Branching on symmetry in a 2-RDM bound: one N–O π bond and three lone pairs of peroxynitrous acid

Peroxynitrous acid (HNO₃, SMILES OON=O, with its heavy atoms numbered from the left). Bond lengths in Å: N–O4 1.18. We keep 8 electrons in 6 localized RHF/6-31G orbitals, and freeze the other 24. Filled in the mean field: 1 = s(O4), 2 = sp(N), 3 = p(O2), 4 = π(N–O4). Empty: 5 = π*(N–O4), 6 = outer σ(N–O4). Outer orbitals lie beyond the valence shells.

H = Σ h_pq E_pq + ½ Σ (pq|rs)(E_pq E_rs − δ_qr E_ps), where E_pq = a_p†a_q + b_p†b_q, and a and b annihilate up and down electrons. Our bounds are for this finite model, defined by these rounded integrals, with h_pq = h_qp, (pq|rs) = (qp|rs) = (rs|pq) and all others zero. Repulsion integrals under 4 were replaced by their mean field. All energies are in millihartree.
h11 = −4042, h22 = −3693, h33 = −3209, h44 = −3779, h55 = −3474, h66 = −2085, h12 = 32, h16 = 343, h26 = 334, h34 = −112, h35 = −231, h45 = 14
(11|11) = 871, (11|22) = 300, (11|33) = 235, (11|44) = 599, (11|55) = 481, (11|66) = 485, (22|22) = 788, (22|33) = 382, (22|44) = 435, (22|55) = 547, (22|66) = 454, (33|33) = 725, (33|44) = 302, (33|55) = 410, (33|66) = 271, (44|44) = 596, (44|55) = 541, (44|66) = 441, (55|55) = 587, (55|66) = 432, (66|66) = 423
(13|13) = 4, (14|14) = 79, (15|15) = 52, (16|16) = 71, (23|23) = 8, (24|24) = 26, (25|25) = 55, (26|26) = 66, (34|34) = 16, (35|35) = 78, (45|45) = 170, (46|46) = 18, (56|56) = 16
(11|16) = −152, (11|26) = −21, (11|34) = −47, (11|35) = 76, (11|45) = −200, (22|12) = −7, (22|16) = −9, (22|26) = −125, (22|34) = 50, (22|35) = 65, (22|45) = 147, (33|16) = −10, (33|26) = −33, (33|34) = 4, (33|35) = −130, (33|45) = 75, (44|12) = −8, (44|16) = −79, (44|26) = −51, (44|34) = −10, (44|35) = 81, (44|45) = −73, (55|12) = −7, (55|16) = −56, (55|26) = −85, (55|34) = 20, (55|35) = 60, (55|45) = 40, (66|12) = −4, (66|16) = −52, (66|26) = −42, (66|35) = 55, (66|45) = −20
(13|14) = −17, (13|15) = 14, (14|15) = −63, (14|25) = 4, (14|46) = −5, (14|56) = 12, (15|24) = −5, (15|25) = −11, (15|46) = 6, (15|56) = −8, (16|34) = 13, (16|35) = −12, (16|45) = 52, (23|24) = 13, (23|25) = 18, (23|56) = −4, (24|25) = 37, (24|56) = −9, (25|46) = −4, (25|56) = −13, (26|34) = −13, (26|35) = −18, (26|45) = −39, (34|35) = 11, (34|45) = 48, (36|56) = 4

We want a narrow window on the energy E of the lowest singlet. Does symmetry help more than further positivity conditions? The variational 2-RDM (two-electron reduced density matrix) lower bound, or bootstrap, is a semidefinite program. Its unknowns are the one- and two-body moments (expectation values), and it minimizes ⟨H⟩ under conditions that the true state meets. The moments that it finds, the minimizer, need not be those of any state. They can be taken real, and averaged over spin rotations and the changes of orbitals' signs that leave H unchanged. We start with the sum rules ⟨N⟩ = 8, ⟨E_pq N⟩ = 8⟨E_pq⟩ and ⟨S²⟩ = 0, and with ⟨O†O⟩ ≥ 0 for every O that removes two electrons (the P condition), adds two (Q) or moves one (G). Our plan from the start is to branch on a symmetry. In the first step we compare that with some cheap conditions, and then we set a target for the gap. At each later step we try further conditions, going on to larger ones, up to a limit, if none gains much. We shortlist them by their results, and from that list keep the cheapest that meets the target, or else the cheapest that gains at least half as much as the best.

For orbital 1, say, α1 = a1†a1, β1 = b1†b1, α1′ = 1 − α1, n1 = E11, m1 = 2 − n1, S1 is its spin, and z1, s1 and d1 project on zero, single and double occupation. A configuration lists the number of electrons in each orbital. The upper bound comes from a trial state, here the lowest singlet eigenvector, at −17769.595. Its main configurations, with their weights rounded down, are 222200 95.3%, 222020 3.3%, 222110 0.29%, 220220 0.23%, 202220 0.21%, 122111 0.12%. Numbers are computed in floating point unless they are called proved. Proved bounds are rounded outwards. Unproved energies and gains can be off by 1 in their last digit, as we round them so that they add up. Working uses the printed numbers, an expectation value given without working uses the unrounded moments, and a 0 may be a small number rounded.

Step 1. P, Q and G give −17771.006, which leaves a gap of 1.411. We show a few of the moments, rounded, in units of 10⁻⁴. We mostly pick ones that differ a lot from the trial state's, or that a test below depends on.
moment | meaning | trial state | minimizer
n6 | electrons in outer σ(N–O4) | 47 | 58
m1m2 | holes in s(O4) times holes in sp(N) | 3 | 20
m1n6 | holes in s(O4) times electrons in outer σ(N–O4) | 29 | 51
m2n6 | holes in sp(N) times electrons in outer σ(N–O4) | 35 | 56
n5n6 | electrons in π*(N–O4) times electrons in outer σ(N–O4) | 33 | 66
E61² | a pair from s(O4) to outer σ(N–O4) | −374 | −513
E62² | a pair from sp(N) to outer σ(N–O4) | −431 | −591
Against the trial state, the minimizer changes the terms of H that move no electrons by +1.94. Among the others, it saves most on moving a pair from sp(N) to outer σ(N–O4) (−1.05), then a pair from s(O4) to outer σ(N–O4) (−0.99), then a pair from π(N–O4) to π*(N–O4) (−0.44).

Erdahl's T1 condition is ⟨O†O + OO†⟩ ≥ 0 for any sum O of products of three annihilators. The three-body terms cancel. T2 is like T1, but for products of a creator followed by two annihilators. T2′ extends T2 by letting each of its two squares add its own single annihilators, on any of the same orbitals, to O. Braces limit O to some orbitals. Three sets in braces give the orbitals for each of O's three factors. Doublet or quartet limits O to that spin.
A condition's cost is its number of Lagrange multipliers: one for an equation or inequality, and r(r + 1)/2 for each spin block with r rows, which makes 2034 for P, Q and G. Its least eigenvalue is that of its matrix at the current minimizer, in the moments' units, with a row for each distinct product of operators. Its gain is the rise in the bound when we add it and solve again.
To search for good orbitals for a type of condition, we estimate the gains of many choices, solve with up to three of the most promising, and list the best. Other candidates may just take the orbitals of a numbered test. In all we solve with 6 conditions, and list 3.
condition | cost | least eigenvalue | gain
quartet T2 on {1,2}†{1,6}{2,6} | 21 | −3.6 | 0.129
T1 on {1,2,6} | 37 | −0.25 | 0.001
T2′ on {1,2}†{6}{1,2} | 115 | −3.4 | 0.120

Now consider symmetry. Every term of H changes the number of electrons in {1,2,6} by an even amount, so an eigenstate can be taken to have a definite parity there, which is that of the number of singly occupied orbitals.
{1,2,6} is even in the trial state, which requires four inequalities. The minimizer does worst on s1 + s2 − s6 ≥ 0, with ⟨s1 + s2 − s6⟩ = 15 + 16 − 24 = 7, which passes this test.

We can ask that a few orbitals have a positive reduced density matrix, with only the electron numbers and spins that the other orbitals can complete. Its higher moments are new unknowns, shared with any other condition on those orbitals.
We can add the density matrix of such a set with both parities, or branch: solve once with only its even states and once with only its odd ones, and take the lower of the two bounds.
orbitals | both parities | even | odd | gain
{1,2,6} | −17770.651 | −17770.639 | −17390.509 | 0.367
As planned, we branch on {1,2,6}, which gains more than the best of the conditions above, though we put a low cap on their cost. The density matrix with both parities already gives 0.355 of that gain. Adding all of T1 instead would gain 0.302 at a cost of 2695. The odd branch is already above the trial state, so only the even one needs more work, and its gap is 1.044. We set a target of 0.2. From now on, a density matrix keeps only the states that can occur in that branch.

Step 2. The unit is now 10⁻⁵.
moment | meaning | trial state | minimizer
z3 | p(O2) empty | 239 | 256
z4 | π(N–O4) empty | 3378 | 3440
m2n6 | holes in sp(N) times electrons in outer σ(N–O4) | 347 | 544
n5n6 | electrons in π*(N–O4) times electrons in outer σ(N–O4) | 327 | 590
E62² | a pair from sp(N) to outer σ(N–O4) | −4313 | −5435

The negative eigenvalues of the whole T1 matrix, over spin orbitals, add up to −209 in those units, with most weight on products of the orbitals 456 (18%), 256 (18%), 255 (10%) and 246 (9%). Those of T2 add up to −5055, led by 5†46 (6%), 4†25 (5%), 5†26 (5%) and 4†26 (4%).

To find the numbered tests, we scan thousands of simple inequalities at the minimizer, and pick a few that it breaks, favouring short ones with a large estimated gain.

(1) An odd number of electrons in π*(N–O4) leaves a net spin. With Y = n5 − 1 and T = 2 S3 + 2 S4 + S5, Y + 2Tz is odd, so its square is at least 1, and averaging over rotations gives 3Y² + 4T² ≥ 3.
⟨Y²⟩ = ⟨1 − n5 + 2 d5⟩ = 100000 − 8661 + 2(4053) = 99445
⟨T²⟩ = ⟨3 s3 + 3 s4 + ¾ s5 + 8 S3·S4 + 4 S3·S5 + 4 S4·S5⟩ = 3(133) + 3(583) + ¾(554) + 8(−69) + 4(−35) + 4(−371) = 387.5
⟨3Y² + 4T² − 3⟩ = 3(99445) + 4(387.5) − 300000 = −115, which is impossible. The trial state gives 171.

(2) This tests the spins and occupations of p(O2), π(N–O4) and π*(N–O4) with the T2 operators u = b3†a3a5, v = b4†a4a5 and w = b6†a5a6, writing (u,v) for ⟨u†v + vu†⟩.
(u,u) = ⟨α3β3′α5 + α3′β3α5′⟩ = ⟨½ m3 − z3 + ⅔ S3·S5⟩ = ½(646) − 256 + ⅔(−35) ≈ 44
(v,v) = ⟨α4β4′α5 + α4′β4α5′⟩ = ⟨½ m4 − z4 + ⅔ S4·S5⟩ = ½(7462) − 3440 + ⅔(−371) ≈ 44
(w,w) = ⟨α5α6β6′ + α5′α6′β6⟩ = ⟨½ n6 − d6 + ⅔ S5·S6⟩ = ½(556) − 143 + ⅔(−55) ≈ 98
(u,v) = ⟨−a3†b4†b3a4⟩ = ⟨⅔ S3·S4⟩ = ⅔(−69) = −46
(u,w) = ⟨a3†b6†b3a6⟩ = ⟨−⅔ S3·S6⟩ = −⅔(1) ≈ −0.7
(v,w) = ⟨a4†b6†b4a6⟩ = ⟨−⅔ S4·S6⟩ = −⅔(54) = −36
For O = 4u + 4v + w, (O,O) = 16(44) + 16(44) + 98 + 32(−46) + 8(−0.7) + 8(−36) ≈ −260, which is impossible. The trial state gives 40.

A density matrix has a row for each allowed state. Higher moments are chosen to make the least eigenvalue as large as possible, even where kept conditions share them.
We solve with 30 conditions, and list 12. From a long list like this one we also drop some at random, but never the best of all.
condition | cost | least eigenvalue | gain
(2) with any coefficients | 6 | −9.2 | 0.026
quartet T2 on {1,2}†{1,6}{2,6} | 21 | 0.65 | 0.000
T1 on {1,2,3} | 37 | 99104 | 0.000
density matrix of {3,4,5} | 49 | −3.0 | 0.013
quartet T2 on {4,5}†{2,4,5}{3,4,5} | 78 | −12 | 0.013
density matrices of {1,2,5}, {2,4,5} and {3,4,5} | 209 | −3.0 | 0.137
T2 on {3,4,5}†{6}{3,4,5} | 216 | −24 | 0.045
T1 on {1,2,3,4} | 220 | 95428 | 0.000
quartet T2 on {2,3,4,5} | 300 | −20 | 0.048
T1 on {1,4,6}{1,4,6}{2,5,6} | 328 | −5.3 | 0.002
T2 on {3,4,5}†{4,5}{1,2,6} | 837 | −53 | 0.216
T1 on {1,2,4,5,6} | 875 | −24 | 0.062
We keep the density matrices of {1,2,5}, {2,4,5} and {3,4,5}, and the gap falls to 0.907.

Step 3.
moment | meaning | trial state | minimizer
z3 | p(O2) empty | 239 | 250
z4 | π(N–O4) empty | 3378 | 3426
m1m2 | holes in s(O4) times holes in sp(N) | 29 | 142
n5n6 | electrons in π*(N–O4) times electrons in outer σ(N–O4) | 327 | 570
E62² | a pair from sp(N) to outer σ(N–O4) | −4313 | −5258

The negative eigenvalues of T1 add up to −163, led by 256 (28%), 456 (26%), 166 (14%) and 156 (6%). Those of T2 add up to −4291, led by 5†46 (5%), 4†25 (5%), 4†45 (4%) and 6†56 (3%).

(3) This tests the amplitude for moving two electrons from sp(N) and π*(N–O4) to p(O2) and outer σ(N–O4) with the T2 operators u = b4†a4a5, v = b3†a3a5, w = b6†a5a6 and x = b2†a3a6.
(u,u) = ⟨α4β4′α5 + α4′β4α5′⟩ = ⟨½ m4 − z4 + ⅔ S4·S5⟩ = 47.9
(v,v) = ⟨α3β3′α5 + α3′β3α5′⟩ = ⟨½ m3 − z3 + ⅔ S3·S5⟩ = 45.5
(w,w) = ⟨α5α6β6′ + α5′α6′β6⟩ = ⟨½ n6 − d6 + ⅔ S5·S6⟩ = 105
(x,x) = ⟨β2′α3α6 + β2α3′α6′⟩ = ⟨½ m3 − ¼ m2m3 + ¼ m2n6 − ¼ m3n6 + ⅓ S2·S3 + ⅓ S2·S6 + ⅓ S3·S6⟩ = 389.9
(u,v) = ⟨−a3†b4†b3a4⟩ = ⟨⅔ S3·S4⟩ = −45.5
(u,w) = ⟨a4†b6†b4a6⟩ = ⟨−⅔ S4·S6⟩ = −29.1
(u,x) = 0
(v,w) = ⟨a3†b6†b3a6⟩ = ⟨−⅔ S3·S6⟩ = 2.5
(v,x) = ⟨−a6†b3†b2a5⟩ = ⟨−⅓ E32E65 − ⅙ E62E35⟩ = 18.8
(w,x) = ⟨−a3†b6†b2a5⟩ = ⟨−⅙ E32E65 − ⅓ E62E35⟩ = 38
For O = 17u + 16v + 4w − x, (O,O) = 289(47.9) + 256(45.5) + 16(105) + 389.9 + 544(−45.5) + 136(−29.1) − 34(0) + 128(2.5) − 32(18.8) − 8(38) ≈ −1734, which is impossible. The trial state gives 435. Mixing in 1734/2169 ≈ 80% of the trial state would repair it, so alone it can close at most that much of the gap.

We solve with 21 conditions, and list 9.
condition | cost | least eigenvalue | gain
(3) alone | 1 | – | 0.022
T2 on {1,2} | 39 | 17 | 0.000
quartet T2 on {3,4,5}†{2,6}{3,4,5} | 171 | −31 | 0.141
quartet T2 on {1,2,4,6} | 300 | −4.2 | 0.033
T2′ on {1,2,3} | 606 | 12 | 0.000
T2′ on {3,4,5}†{2,6}{4,5} | 673 | −35 | 0.077
T2 on {3,4,5}†{4,5}{1,2,6} | 837 | −57 | 0.195
T1 on {1,2,4,5,6} | 875 | −29 | 0.076
T2 on {3,4,5}†{1,2,6}{3,4,5} | 1863 | −69 | 0.311
We keep T2 on {3,4,5}†{4,5}{1,2,6}, and the gap falls to 0.712.

Step 4.
moment | meaning | trial state | minimizer
d6 | outer σ(N–O4) doubly occupied | 86 | 130
m1n6 | holes in s(O4) times electrons in outer σ(N–O4) | 288 | 385
n5n6 | electrons in π*(N–O4) times electrons in outer σ(N–O4) | 327 | 499
E61² | a pair from s(O4) to outer σ(N–O4) | −3739 | −4235
E64E15 | electrons from π(N–O4) to outer σ(N–O4) and from π*(N–O4) to s(O4) | −82 | −131
Against the trial state, the minimizer changes the terms of H that move no electrons by +1.13. Among the others, it saves most on moving a pair from s(O4) to outer σ(N–O4) (−0.35), then two electrons from s(O4) and π(N–O4) to π*(N–O4) and outer σ(N–O4) (−0.34), then a pair from sp(N) to outer σ(N–O4) (−0.29).

The negative eigenvalues of T1 add up to −137, led by 256 (24%), 456 (23%), 166 (19%) and 455 (12%). Those of T2 add up to −3205, led by 4†45 (4%), 4†16 (4%), 4†26 (4%) and 5†26 (4%).

(4) This tests the amplitude for moving two electrons from π(N–O4) and π*(N–O4) to s(O4) and outer σ(N–O4) with the T2 operators u = b1†a1a4, v = b4†a1a6, w = b1†a1a5 and x = b5†a1a6.
(u,u) = ⟨α1β1′α4 + α1′β1α4′⟩ = ⟨½ m1 − z1 + ⅔ S1·S4⟩ = 73
(v,v) = ⟨α1β4′α6 + α1′β4α6′⟩ = ⟨½ m1 − ¼ m1m4 − ¼ m1n6 + ¼ m4n6 + ⅓ S1·S4 + ⅓ S1·S6 + ⅓ S4·S6⟩ = 106
(w,w) = ⟨α1β1′α5 + α1′β1α5′⟩ = ⟨½ m1 − z1 + ⅔ S1·S5⟩ = 94
(x,x) = ⟨α1β5′α6 + α1′β5α6′⟩ = ⟨½ n6 + ¼ m1n5 − ¼ m1n6 − ¼ n5n6 + ⅓ S1·S5 + ⅓ S1·S6 + ⅓ S5·S6⟩ = 120
(u,v) = ⟨−a6†b1†b4a4⟩ = ⟨−½ E14E64⟩ = 16
(u,w) = ⟨−a5†a4α1′ + a5†a4β1′⟩ = ⟨⅙ E54m1 − ⅓ E51E14⟩ = −2
(u,x) = ⟨−a6†b1†b5a4⟩ = ⟨−⅙ E14E65 − ⅓ E64E15⟩ = 79
(v,w) = ⟨−a6†b1†b4a5⟩ = ⟨−⅓ E14E65 − ⅙ E64E15⟩ = 92
(v,x) = ⟨b5†b4α1′ − b5†b4α6⟩ = ⟨⅓ E54m1 − ⅓ E54n6 − ⅙ E51E14 − ⅙ E64E56⟩ = −28
(w,x) = ⟨−a5†b5†b1a6⟩ = ⟨−½ E51E56⟩ = −2
For O = 5u − 5v + 4w − 4x, (O,O) = 25(73) + 25(106) + 16(94) + 16(120) − 50(16) + 40(−2) − 40(79) − 40(92) + 40(−28) − 32(−2) = −877, which is impossible. The trial state gives 1814. So alone it can close at most 877/2691 ≈ 33% of the gap.

We solve with 12 conditions, and list 6.
condition | cost | least eigenvalue | gain
(4) alone | 1 | – | 0.009
density matrix of {1,4,5,6} | 364 | −2.6 | 0.304
T2 on {1,2,3} | 423 | 20 | 0.000
T1 on {1,2,4,5,6} | 875 | −26 | 0.043
T2′ on {1,4,5,6}†{1,6}{1,2,4} | 1695 | −21 | 0.078
T2 on {3,4,5}†{1,2,6}{3,4,5} | 1863 | −13 | 0.116
We keep the density matrix of {1,4,5,6}, and the gap falls to 0.408.

Step 5.
moment | meaning | trial state | minimizer
d5 | π*(N–O4) doubly occupied | 3988 | 4020
n6 | electrons in outer σ(N–O4) | 470 | 513
n5n6 | electrons in π*(N–O4) times electrons in outer σ(N–O4) | 327 | 436
E51E25 | electrons from s(O4) to π*(N–O4) and from π*(N–O4) to sp(N) | −172 | −140
E61E54 | electrons from s(O4) to outer σ(N–O4) and from π(N–O4) to π*(N–O4) | −6730 | −7021

The negative eigenvalues of T1 add up to −96, led by 456 (38%), 256 (26%), 455 (11%) and 166 (11%). Those of T2 add up to −1931, led by 4†45 (7%), 4†25 (5%), 2†45 (5%) and 5†45 (5%).

(5) This tests the amplitude for moving an electron from s(O4) to sp(N) with the T2 operators u = b3†a3a4, v = b5†a4a5, w = b1†a2a4 and x = b2†a1a4.
(u,u) = ⟨α3β3′α4 + α3′β3α4′⟩ = ⟨½ m3 − z3 + ⅔ S3·S4⟩ = 25
(v,v) = ⟨α4α5β5′ + α4′α5′β5⟩ = ⟨½ n5 − d5 + ⅔ S4·S5⟩ = 30
(w,w) = ⟨β1′α2α4 + β1α2′α4′⟩ = ⟨½ m1 − ¼ m1m2 − ¼ m1m4 + ¼ m2m4 + ⅓ S1·S2 + ⅓ S1·S4 + ⅓ S2·S4⟩ = 156
(x,x) = ⟨α1β2′α4 + α1′β2α4′⟩ = ⟨½ m2 − ¼ m1m2 + ¼ m1m4 − ¼ m2m4 + ⅓ S1·S2 + ⅓ S1·S4 + ⅓ S2·S4⟩ = 317
(u,v) = ⟨a3†b5†b3a5⟩ = ⟨−⅔ S3·S5⟩ = 25
(u,w) = ⟨−a2†b3†b1a3⟩ = ⟨⅙ E21m3 − ⅓ E23E31⟩ = 0
(u,x) = ⟨−a3†b2†b3a1⟩ = ⟨⅙ E21m3 − ⅓ E23E31⟩ = 0
(v,w) = ⟨a2†b5†b1a5⟩ = ⟨⅙ E21n5 + ⅓ E51E25⟩ = 18
(v,x) = ⟨a5†b2†b5a1⟩ = ⟨⅙ E21n5 + ⅓ E51E25⟩ = 18
(w,x) = ⟨−a2†b2†b1a1⟩ = ⟨−½ E21²⟩ = −142
For O = 11u − 11v + 3w + 2x, (O,O) = 121(25) + 121(30) + 9(156) + 4(317) − 242(25) + 66(0) + 44(0) − 66(18) − 44(18) + 12(−142) = −407, which is impossible. The trial state gives 347. So alone it can close at most 407/754 ≈ 54% of the gap.

We solve with 20 conditions, and list 11.
condition | cost | least eigenvalue | gain
(5) alone | 1 | – | 0.005
density matrix of {1,2,5,6} | 159 | −2.3 | 0.116
T2 on {1,2,3} | 423 | 25 | 0.000
T1 on {1,2,4,5,6} | 875 | −22 | 0.020
T2 on {3,4,5}†{1,2,6}{3,4,5} | 1863 | −17 | 0.125
T2′ on {1,2,3,4}†{5,6}{2,4,5,6} | 2040 | −17 | 0.066
all of T1 | 2695 | −29 | 0.042
T2 on {2,3,4,5}†{2,5,6}{3,4,5,6} | 3906 | −14 | 0.030
quartet T2 | 4095 | −23 | 0.201
T2′ on {1,2,4,5,6}†{2,5}{1,2,4,5,6} | 4725 | −35 | 0.037
T2′ on {1,2,3,4,5,6}†{1,4,5,6}{2,4,5,6} | 13155 | −74 | 0.278
We keep T2′ on {1,2,3,4,5,6}†{1,4,5,6}{2,4,5,6}, and the gap falls to 0.130.

That meets the target. Without branching, the same additions and the density matrix of {1,2,6} with both parities would leave 0.154. For comparison, the even branch would leave 0.847 with all of T1 at a cost of 2695, or 0.023 with all of T2′ at a cost of 30201.

For the conditions that we kept, the Lagrange multipliers write H as a constant plus terms with nonnegative expectation values (a sum-of-squares certificate, too long to print). Rounding them and the trial state, checking in exact arithmetic and rounding the result outwards proves that the odd branch is at least −17390.510, and that −17769.726 ≤ E ≤ −17769.595.
Evaluating the certificate in the trial state shows where the remaining gap is, rounded so as to add up: 0.002 in P, 0.008 in Q, 0.023 in G, 0.002 in the density matrix of {1,2,6}, 0.020 in the density matrix of {1,4,5,6} and 0.075 in T2′ on {1,2,3,4,5,6}†{1,4,5,6}{2,4,5,6}. The other conditions have under 0.001 each.